Low levels of an algebraically screened charge, bounded by tangent power laws

In the continuum in three dimensions, H = −½∇² + V(r) in atomic units, with V(r) = −1/(r(1 + 0.04r)³). A level (n,ℓ) has n radial nodes and angular momentum ℓ. Bound (0,0), (0,1), (1,0), (1,1), (2,0) and (3,0), with errors relative to each level's binding energy.

Bounds are rounded outwards (lower ones down, upper ones up). Errors and gaps come from the printed numbers.

Here V′ = 15625(25 + 4r)/(r²(25 + r)⁴) is positive, and V″ = −156250(125 + 25r + 2r²)/(r³(25 + r)⁵). If V is a convex function of h(r), each tangent c + a h lies below V and bounds every level from below, by min–max. Concavity gives upper bounds. Any contact radius t is valid. The tables round the best t, and give the tangent's a and c, the level in the potential a h, and the bound that results. Errors are measured from the middle of the node count's intervals, in the last table.

For h = −1/r, rV″ + 2V′ = −187500/(25 + r)⁵ is negative, so V is concave in h. Then a = 15625(25 + 4t)/(25 + t)⁴ and c = 46875/(25 + t)⁴. The Coulomb levels give E ≤ c − 0.5a²/N², with N = n + ℓ + 1. This is best where t³V′ = 15625t(25 + 4t)/(25 + t)⁴ equals N².
level | N | t | a | c | level of a h | upper | error
(0,0) | 1 | 1.01 | 0.99141 | 0.10242 | −0.49145 | −0.3890 | 0.97%
(0,1) | 2 | 4.5 | 0.88716 | 0.06189 | −0.09838 | −0.0364 | 11%
(1,0) | 2 | 4.5 | 0.88716 | 0.06189 | −0.09838 | −0.0364 | 20%
No tangent was found that puts (1,1), (2,0) or (3,0) appreciably below the threshold.

From below, V ≥ −1/r gives E ≥ −0.5/N²: −0.500 for (0,0), −0.1250 for (0,1), −0.1250 for (1,0), −0.0556 for (1,1), −0.0556 for (2,0) and −0.0313 for (3,0).

A validated node count gives the true levels. They are shown with the gap between the best bounds above (or the threshold, for want of an upper one), the uncertified mean radius, and the local power 1 + rV″/V′ there:
level | E between | envelope gap | ⟨r⟩ | power
(0,0) | −0.39281 and −0.39280 | 28% | 1.52 | −1.03
(0,1) | −0.04105 and −0.04104 | 216% | 5.82 | −1.27
(1,0) | −0.04576 and −0.04575 | 194% | 6.78 | −1.33
(1,1) | −0.002541 and −0.002540 | 2190% | 22.4 | −2.11
(2,0) | −0.004219 and −0.004218 | 1320% | 21.4 | −2.07
(3,0) | −0.00002891 and −0.00002890 | 108000% | 129 | −3.40

Of the five steps between these levels in order of energy, the envelopes prove (0,0) < (1,0). Concavity in −1/r itself (Baumgartner–Grosse–Martin) puts (1,0) below (0,1) and (2,0) below (1,1), in fact by 0.0047 and 0.0017.